Beyond T2 with three-electron density matrices: diphosphorus (P₂) at 2.7 Å, (10e, 8o)

The bond is stretched from 1.89 to 2.7 Å. H is the Coulomb Hamiltonian of 10 electrons in the 8 natural orbitals of a ¹Ag CASSCF/cc-pVDZ solution, with 10 inner orbitals (3 ag, 1 b₂g, 1 b₃g, 3 b₁u, 1 b₂u, 1 b₃u) kept full. This finite model is defined by its integrals in double precision, and its lower bounds say nothing about the continuum.

Orbitals (D2h labels; main atomic weights):
1 (ag): mainly s (σ); P 3s 94%
2 (b₁u): mainly s (σ); P 3s 90%
3 (ag): σ; P 3p 100%
4 (b₂u), 5 (b₃u): π; P 3p 100%
6 (b₂g), 7 (b₃g): π*; P 3p 100%
8 (b₁u): σ*; P 3p 95%

The determinant Φ with occupations |22222000⟩ lies at −681.2423 hartree. E is H's lowest singlet eigenvalue, in millihartree (mEh) from there, and −E will be called the correlation energy. How much of the gap that the two-electron conditions leave do the four three-electron conditions close, and which of them matter?

Energy bounds are rounded outwards (lower ones down, upper ones up). The gaps and percentages that follow come from the printed numbers, except the last sentence's shares, which are rounded to add up to 100%.

⟨H⟩ is linear in the one- and two-electron density matrices (the moments), so its minimum under conditions that every state obeys is a lower bound, here certified in interval arithmetic. The minimizing moments are called the optimum. With annihilators a, occupations n = a†a and their total N, ⟨B†B⟩ ≥ 0 for any linear combination B of monomials aa (D), a†a† (Q) or a†a (G). For aaa (T1) or a†aa (T2), the three-electron terms cancel in ⟨B†B + BB†⟩ ≥ 0. The moments are spin-invariant, and obey the sum rules ⟨X(N − 10)⟩ = ⟨XS_z⟩ = 0 for X = 1 or a†a.

Full CI (176 ¹Ag functions) gives a state Ψ with the leading weights |22222000⟩ 0.510, |22211110⟩ 0.111, |22220200⟩ 0.110, |22202020⟩ 0.110, |22200220⟩ 0.037, |22121101⟩ 0.025. With such a weight, Φ may lie well above the Hartree–Fock determinant, which would make relative gaps look smaller. Ψ proves E ≤ −217.035 and is numerically exact, so a lower bound's gap to that is its own slack. With two-electron moments alone:
conditions | E ≥ | gap | gap over −E | seconds
DQG | −230.45 | 13.415 | 6.2% | 0.1
DQG+T1 | −226.48 | 9.445 | 4.4% | 0.2
DQG+T1+T2 | −219.46 | 2.425 | 1.1% | 1

T1 and T2 each ask only that a sum of two squares be positive. With three-electron moments as further unknowns, each square can be held positive alone: ⟨B†B⟩ ≥ 0 for B of type aaa (D3) and a†a†a† (Q3), which add up to T1, and a†aa (E3) and a†a†a (F3), which add up to T2. The sum rules, now also with X = a†a†aa, tie the 120 electron triples to the 45 pairs. The unknowns grow from 202 to 2,326, and the new conditions are matrices of these sizes, by spatial symmetry.
operators | ag | b₁g | b₂g | b₃g | au | b₁u | b₂u | b₃u
D3, Q3, spin 1/2 | 26 | 16 | 21 | 21 | 16 | 26 | 21 | 21
D3, Q3, spin 3/2 | 6 | 8 | 7 | 7 | 8 | 6 | 7 | 7
E3, F3, spin 1/2 | 80 | 48 | 64 | 64 | 48 | 80 | 64 | 64
E3, F3, spin 3/2 | 32 | 24 | 28 | 28 | 24 | 32 | 28 | 28

Each line below adds some of them to DQG+T1+T2. An eigenvalue is the least value of a condition's mean square over B with coefficients of norm 1, and the last column has those below −10⁻⁵ of the conditions left out, at the optimum found. That optimum is uncertified. Its three-electron moments do not enter ⟨H⟩ and need not be unique, so one violated inequality can sometimes be mended at no cost, even where the whole condition cannot.
added | E ≥ | gap over −E | share of the DQG+T1+T2 gap closed | seconds | eigenvalues
D3 and Q3 | −219.44 | 1.1% | 0.8% | 9.5 | E3 −0.022, F3 −0.024
E3 | −218.320 | 0.59% | 47% | 11 | Q3 −0.0024, F3 −0.0038
F3 | −217.547 | 0.24% | 79% | 11 | D3 −0.00024, Q3 −0.00017, E3 −0.0014
E3 and F3 | −217.454 | 0.19% | 83% | 14 | Q3 −0.00015
all four | −217.438 | 0.19% | 83% | 15 | –

With D3 and Q3, the optimum violates F3, for example on orbitals 6, 7 [π*] and 8 [σ*]. Take B₁ = a†₆↑a†₈↑a₈↓ and B₂ = a†₆↑a†₇↑a₇↓.
rounded mean of | Ψ | optimum
B₁†B₁ = (1−n₆↑)(1−n₈↑)n₈↓ = n₈↓ − n₆↑n₈↓ − n₈↑n₈↓ + n₆↑n₈↑n₈↓ | 0.0130 | 0.0120
B₂†B₂ = (1−n₆↑)(1−n₇↑)n₇↓ | 0.0164 | 0.0109
B₁†B₂ = (1−n₆↑)a†₇↑a†₈↓a₈↑a₇↓ | −0.0126 | −0.0143
In the last column the cross term's size exceeds the Cauchy–Schwarz limit √(0.0120×0.0109) = 0.0114. For B = B₁ + B₂, ⟨B†B⟩ = 0.0120 + 0.0109 − 2×0.0143 = −0.0057, against 0.0042 in Ψ. T2 lets this pass, because the optimum's ⟨BB†⟩ is about 0.014, which makes up for it. Imposing this 2×2 block alone gains next to nothing.

With E3, the optimum violates F3, for example on orbitals 1, 2 [mainly s (σ)] and 3 [σ]. For B = a†₁↑a†₂↑a₃↓, B†B = (1−n₁↑)(1−n₂↑)n₃↓ = n₃↓ − n₁↑n₃↓ − n₂↑n₃↓ + n₁↑n₂↑n₃↓ has the rounded mean 0.0000 in Ψ, but −0.0004 in that optimum. T2 lets this pass, because the optimum's ⟨BB†⟩ is about 0.081, which makes up for it. Imposing this inequality alone gives E ≥ −218.315, closing 0.4% of the gap of that rung.

The optima can be compared with Ψ. In this selection, n with no arrow counts both spins, and S is an orbital's spin.
rounded mean of | Ψ | all four | DQG+T1+T2 | DQG
n₁ | 1.996 | 1.996 | 1.996 | 1.990
n₂ | 1.993 | 1.992 | 1.991 | 1.985
n₃ | 1.838 | 1.838 | 1.836 | 1.838
n₄, n₅ | 1.502 | 1.507 | 1.519 | 1.507
n₆, n₇ | 0.501 | 0.497 | 0.484 | 0.505
n₈ | 0.167 | 0.167 | 0.170 | 0.163
a†₇↑a†₇↓a₄↓a₄↑ | −0.335 | −0.335 | −0.331 | −0.332
a†₈↑a†₈↓a₃↓a₃↑ | −0.192 | −0.193 | −0.192 | −0.200
a†₈↑a†₈↓a₂↓a₂↑ | −0.035 | −0.035 | −0.036 | −0.049
S₄·S₅ | −0.079 | −0.079 | −0.079 | −0.084
S₄·S₆ | −0.035 | −0.032 | −0.031 | −0.058

So −217.438 ≤ E ≤ −217.035. The three-electron conditions divide the gap by about 2.425/0.403 = 6.0, for 15 times the run time. What is left is the sum of the certificate's squares in Ψ. In the one found, before rounding, F3 holds 74%, E3 holds 19% and Q3 holds 7%.